A four-state model of the dipole moment μ_z of AlH₂⁻, bounded by hand

AlH₂⁻ lies in the yz plane, with z pointing from Al along the bisector of its two equal bonds. It has Al–H = 1.71 Å and ∠HAlH = 92°. Take the Coulomb Hamiltonian Ĥ of 6 electrons (10 more are frozen) in 9 orbitals: 4a₁² 2b₂² 5a₁² of Hartree–Fock (RHF) in aug-cc-pVDZ, and the span of their 6 most occupied MP2 natural virtuals. A is the dipole moment μ_z, Σqz over all charges q, about the centre of nuclear charge (in D).

Keep only the RHF determinant Φ and the normalized parts 5a₁² → 2b₁² of ĤΦ, 5a₁ → 7a₁ of AΦ and 5a₁² → 6a₁² of ĤΦ. In that order, rounding defines a finite model. With rows separated by semicolons, the energy above Φ's, in 0.01 Eh, is
H = [0, 6, 0, 5; 6, 29, 0, 2; 0, 0, 41, 1; 5, 2, 1, 52],
and A = 1.055 + 0.1B, with
B = [0, 0, 57, 0; 0, −2, 0, 0; 57, 0, −47, 0; 0, 0, 0, 44].
Enclose ⟨B⟩ in the lowest eigenvector ψ of H, whose eigenvalue is E₀. Bounds are rounded outwards.

The bounds on s² and 2sΔ, and the second proof's energy U, are rounded up before they are used. Widths and the percentage come from the printed numbers.

Without its first row and column, H has Gershgorin discs that start at 29 − 2 = 27, 41 − 1 = 40 and 52 − 2 − 1 = 49. By interlacing, its second eigenvalue is at least β = 27. The discs of B give −104 ≤ B ≤ 57. A trial vector with mean energy U and variance σ² is within an angle of ψ whose sine s obeys s² ≤ σ²/(σ² + (β − U)²). If B has mean b and variance Δ² in it, splitting ψ along and across it gives b − 2sΔ − s²(b + 104) ≤ ⟨B⟩ ≤ b + 2sΔ + s²(57 − b).

Φ itself has U = b = 0, σ² = 6² + 5² = 61 and Δ² = 57² = 3249. So s² ≤ 61/(61 + 27²) ≈ 0.0773, 2sΔ ≤ 31.7, and ⟨B⟩ lies in [−40, 37].

First-order perturbation theory gives (1, −6/29, 0/41, −5/52), and 20 times that rounds to v = (20, −4, 0, −2). Then v·v = 420, Hv = (−34, 0, −2, −12) and Bv = (0, 8, 1140, −88), so U = −656/420 ≈ −1.561905, σ² = 1304/420 − U² ≈ 0.66522, b = 144/420 ≈ 0.343 and Δ² = 1307408/420 − b² ≈ 3113. So s² ≤ 0.66522/(0.66522 + 28.562²) ≈ 0.000815, 2sΔ ≤ 3.19, and ⟨B⟩ lies in [−3.0, 3.6].

Correcting each entry but the first by its residual over H_ii − U gives (20, −4 + 6.2/30.6, 2/42.6, −2 + 15.1/53.6), and 5 times that rounds to v = (100, −19, 0, −9). Then v·v = 10442, Hv = (−159, 31, −9, −6) and Bv = (0, 38, 5700, −396), so U = −16435/10442 ≈ −1.5739322, σ² = 26359/10442 − U² ≈ 0.047062, b = 2842/10442 ≈ 0.272 and Δ² = 32648260/10442 − b² ≈ 3127. So s² ≤ 0.047062/(0.047062 + 28.574²) ≈ 5.77×10⁻⁵, 2sΔ ≤ 0.850, and ⟨B⟩ lies in [−0.6, 1.2].

A second proof needs no gap. If H + λB − L is positive, its mean in ψ gives λ⟨B⟩ ≥ L − E₀ ≥ L − U, with U = −1.57393 from the last v. Each L is just under the lowest eigenvalue of H + λB, found numerically, at the best of 12 round λ of each sign. For λ = 0.005 and L = −1.57436 that matrix is [1.57436, 6, 0.285, 5; 6, 30.56436, 0, 2; 0.285, 0, 42.33936, 1; 5, 2, 1, 53.79436]. Eliminating from the last row up, exactly but shown rounded, leaves [1.109627, 5.814107, 0.192053; 5.814107, 30.490003, −0.037179; 0.192053, −0.037179, 42.320771], then [1.108756, 5.814276; 5.814276, 30.48997], and finally 1.108756 − 5.814276²/30.48997 ≈ 4×10⁻⁶. All pivots are positive, so ⟨B⟩ ≥ (−1.57436 + 1.57393)/0.005 = −0.086.

For λ = −0.005 and L = −1.57899 that matrix is [1.57899, 6, −0.285, 5; 6, 30.58899, 0, 2; −0.285, 0, 42.81399, 1; 5, 2, 1, 53.35899]. Eliminating from the last row up, exactly but shown rounded, leaves [1.110465, 5.81259, −0.378705; 5.81259, 30.514026, −0.037482; −0.378705, −0.037482, 42.795249], then [1.107114, 5.812258; 5.812258, 30.513993], and finally 1.107114 − 5.812258²/30.513993 ≈ 4×10⁻⁶. All pivots are positive, so ⟨B⟩ ≤ (−1.57899 + 1.57393)/(−0.005) = 1.012.

The second proof's interval is 1.6 times narrower than the first proof's best. Together they put ⟨B⟩ in [−0.086, 1.012], and this model's ⟨A⟩ in [1.0464, 1.1562] D. Diagonalization (uncertified) gives E₀ = −1.57484, a second eigenvalue of 29.8 against β = 27, and ⟨B⟩ = 0.465, of whose size the width is 236%. With all ¹A₁ states of these orbitals, ⟨A⟩ would be 0.98; the bounds cover neither the truncation nor the rounding.